The lowest σ level of Li₂⁵⁺ at R = 0.25, by local energies

In atomic units and in the 3D continuum, one electron has h = −∇²/2 − 3/r₁ − 3/r₂, with the two centres fixed 0.25 apart. Bound its lowest energy E.

Final and intermediate bounds are rounded outwards (lower ones down, upper ones up), with their coefficients and those of P rounded in the safe direction. Gaps come from the printed bounds.

1. The united atom. Giving the centres 1/2 and 1/2 of the kinetic energy makes h an average of two atoms of charge 6: E ≥ −6²/2 = −18.

2. Separation. Put ξ = (r₁ + r₂)/0.25, η = (r₂ − r₁)/0.25, x = η² and ψ = (ξ + c)^σ·e^(−pξ)P(x), with σ = 1.5/(2p) − 1. Then hψ/ψ + 2p²/0.25² = (GP/P − f)/(2r₁r₂), where y = 1/(ξ + c),
f = σ[2pc + σ + 1 − 2(p(c² − 1) + cσ)y + (σ − 1)(c² − 1)y²] and GP = (1 − x)(p²P − 2P′ − 4xP″) + 4xP′.
By Barta's inequality, P > 0 and GP ≥ P·max f prove that h is at least −2p²/R², with R the distance between the centres. P comes from the power series, and a polynomial is nonnegative on [0, 1] if its coefficients' running sums are.
At p = 0.6684, σ = 1.5/1.3368 − 1 ≈ 0.12208, and c = 0.934 gives f ≤ 0.28942 − 0.00700y + 0.01369y² ≤ 0.28947 for 0 < y ≤ 1/1.934.
P = 1 + 0.0786x has GP − 0.28947P = 0.00008856 + 0.037204320816x − 0.035115222816x², with running sums 0.00008856, 0.037292880816, 0.002177658.
So E ≥ −2·0.6684²/0.25² ≥ −14.2963.
At p = 0.6674, σ = 1.5/1.3348 − 1 ≈ 0.12376, and c = 0.933 gives f ≤ 0.29322 − 0.00718y + 0.01405y² ≤ 0.29327 for 0 < y ≤ 1/1.933.
P = 1 + 0.076x + 0.0018x² has GP − 0.29327P = 0.00015276 + 0.00054084976x + 0.002421745208x² − 0.000801760968x³, with running sums 0.00015276, 0.00069360976, 0.003115354968, 0.002313594.
So E ≥ −2·0.6674²/0.25² ≥ −14.2536.

3. A trial state. Take e^(−0.63ξ)Y with Y = 1 + 0.08η². The volume element is (ξ² − η²)dξ dη. So for charges Z₁ and Z₂ and a decay rate w in ξ, ⟨h⟩ = 2⟨w²(ξ² − 1) + (1 − η²)Y′²/Y² − R(Z₁ + Z₂)ξ − R(Z₁ − Z₂)η⟩/(R²⟨ξ² − η²⟩), with separate averages over ξ and η. The weight e^(−1.26ξ) on ξ > 1 gives ⟨ξ⟩ = 113/63 and ⟨ξ²⟩ = 15269/3969. Also
Y² = 1 + 0.16η² + 0.0064η⁴ and (1 − η²)Y′² = 0.0256η² − 0.0256η⁴.
The weight Y² has mean 9887/9375 on |η| < 1, and gives ⟨η²⟩ = 24035/69209 and ⟨(1 − η²)Y′²/Y²⟩ = 32/9887. So
⟨h⟩ ≈ 2(0.63²·2.847065 + 0.003236573 − 1.5·1.793651)/(0.25²(3.847065 − 0.3472814)), and ⟨h⟩ ≤ −14.2385.

Result: −14.2536 ≤ E ≤ −14.2385. Relative to the trial state's total binding, 14.2385, the gaps are 26.4% (united atom), 0.41% (P of degree 1) and 0.11% (P of degree 2). Numerical separation gives −14.2415 (uncertified), 0.0121 above the lower bound and 0.003 below the upper. At p = 0.6674, the best functions of ξ and η would have max f ≈ 0.292650 and min GP/P ≈ 0.293968 (uncertified), where the proof has 0.29327 for both.
With the centres' own energy 9/0.25, the total lies between 21.7464 and 21.7615, at least 26.2464 above the separated limit −9/2.

Second case. One electron has h = −∇²/2 − 3/r₁ − 3/r₂, with the two centres fixed 0.44 apart.

1. The united atom. As in the last case.

2. Separation. Put ξ = (r₁ + r₂)/0.44, η = (r₂ − r₁)/0.44, x = η² and ψ = (ξ + c)^σ·e^(−pξ)P(x), with σ = 2.64/(2p) − 1. Then hψ/ψ + 2p²/0.44² = (GP/P − f)/(2r₁r₂), where y = 1/(ξ + c),
f = σ[2pc + σ + 1 − 2(p(c² − 1) + cσ)y + (σ − 1)(c² − 1)y²] and GP = (1 − x)(p²P − 2P′ − 4xP″) + 4xP′.
At p = 1.079, σ = 2.64/2.158 − 1 ≈ 0.22335, and c = 0.917 gives f ≤ 0.7153 − 0.0148y + 0.0277y² ≤ 0.7153 for 0 < y ≤ 1/1.917.
P = 1 + 0.22x has GP − 0.7153P = 0.008941 + 0.25452602x − 0.25613302x², with running sums 0.008941, 0.26346702, 0.007334.
So E ≥ −2·1.079²/0.44² ≥ −12.0273.
At p = 1.0705, σ = 2.64/2.141 − 1 ≈ 0.23307, and c = 0.9125 gives f ≤ 0.74273 − 0.01563y + 0.02992y² ≤ 0.74274 for 0 < y ≤ 1/1.9125.
P = 1 + 0.2016x + 0.012x² has GP − 0.74274P = 0.00003025 + 0.0009209684x + 0.0138111606x² − 0.013751643x³, with running sums 0.00003025, 0.0009512184, 0.014762379, 0.001010736.
So E ≥ −2·1.0705²/0.44² ≥ −11.8386.

3. A trial state. Take e^(−ξ)Y with Y = 1 + 0.2η². The weight e^(−2ξ) on ξ > 1 gives ⟨ξ⟩ = 3/2 and ⟨ξ²⟩ = 5/2. Also
Y² = 1 + 0.4η² + 0.04η⁴ and (1 − η²)Y′² = 0.16η² − 0.16η⁴.
The weight Y² has mean 428/375 on |η| < 1, and gives ⟨η²⟩ = 275/749 and ⟨(1 − η²)Y′²/Y²⟩ = 2/107. So
⟨h⟩ ≈ 2(1²·1.5 + 0.01869159 − 2.64·1.5)/(0.44²(2.5 − 0.3671562)), and ⟨h⟩ ≤ −11.8246.

Result: −11.8386 ≤ E ≤ −11.8246. Relative to the trial state's total binding, 11.8246, the gaps are 52.2% (united atom), 1.7% (P of degree 1) and 0.12% (P of degree 2). Numerical separation gives −11.8280 (uncertified). At p = 1.0705, the best functions of ξ and η would have max f ≈ 0.741659 and min GP/P ≈ 0.743845 (uncertified), where the proof has 0.74274 for both.
With the centres' own energy 9/0.44, the total lies between 8.6159 and 8.6300, at least 13.1159 above the separated limit −9/2.

Third case. One electron has h = −∇²/2 − 3/r₁ − 3/r₂, with the two centres fixed 0.73 apart.

1. The united atom. As in the last case.

2. Separation. Put ξ = (r₁ + r₂)/0.73, η = (r₂ − r₁)/0.73, x = η² and ψ = (ξ + c)^σ·e^(−pξ)P(x), with σ = 4.38/(2p) − 1. Then hψ/ψ + 2p²/0.73² = (GP/P − f)/(2r₁r₂), where y = 1/(ξ + c),
f = σ[2pc + σ + 1 − 2(p(c² − 1) + cσ)y + (σ − 1)(c² − 1)y²] and GP = (1 − x)(p²P − 2P′ − 4xP″) + 4xP′.
At p = 1.64, σ = 4.38/3.28 − 1 ≈ 0.33537, and c = 0.9 gives f ≤ 1.438 + 0.007y + 0.043y² ≤ 1.454 for 0 < y ≤ 1/1.9.
P = 1 + 0.6x has GP − 1.454P = 0.0356 + 1.65176x − 1.61376x², with running sums 0.0356, 1.68736, 0.0736.
So E ≥ −2·1.64²/0.73² ≥ −10.0943.
At p = 1.596, σ = 4.38/3.192 − 1 ≈ 0.37218, and c = 0.9 gives f ≤ 1.5799 − 0.0236y + 0.0444y² ≤ 1.5799 for 0 < y ≤ 1/1.9.
P = 1 + 0.483x + 0.068x² has GP − 1.5799P = 0.001316 + 0.001997628x + 0.19547216x² − 0.173210688x³, with running sums 0.001316, 0.003313628, 0.198785788, 0.0255751.
So E ≥ −2·1.596²/0.73² ≥ −9.5599.
At p = 1.5931, σ = 4.38/3.1862 − 1 ≈ 0.37468, and c = 0.899 gives f ≤ 1.58829 − 0.02344y + 0.04494y² ≤ 1.58841 for 0 < y ≤ 1/1.899.
P = 1 + 0.4747x + 0.0634x² + 0.0041x³ has GP − 1.58841P = 0.00015761 + 0.000187387467x + 0.000428728007x² + 0.015186039727x³ − 0.010405667201x⁴, with running sums 0.00015761, 0.000344997467, 0.000773725474, 0.015959765201, 0.005554098.
So E ≥ −2·1.5931²/0.73² ≥ −9.5252.

3. A trial state. Take e^(−1.45ξ)Y with Y = 1 + 0.5η². The weight e^(−2.9ξ) on ξ > 1 gives ⟨ξ⟩ = 39/29 and ⟨ξ²⟩ = 1621/841. Also
Y² = 1 + η² + 0.25η⁴ and (1 − η²)Y′² = η² − η⁴.
The weight Y² has mean 83/60 on |η| < 1, and gives ⟨η²⟩ = 239/581 and ⟨(1 − η²)Y′²/Y²⟩ = 8/83. So
⟨h⟩ ≈ 2(1.45²·0.92747 + 0.0963855 − 4.38·1.34483)/(0.73²(1.92747 − 0.411360)), and ⟨h⟩ ≤ −9.5155.

Result: −9.5252 ≤ E ≤ −9.5155. Relative to the trial state's total binding, 9.5155, the gaps are 89.2% (united atom), 6.1% (P of degree 1), 0.47% (P of degree 2) and 0.10% (P of degree 3). Numerical separation gives −9.5186 (uncertified). At p = 1.5931, the best functions of ξ and η would have max f ≈ 1.587054 and min GP/P ≈ 1.589690 (uncertified), where the proof has 1.58841 for both.
With the centres' own energy 9/0.73, the total lies between 2.8035 and 2.8133, at least 7.3035 above the separated limit −9/2.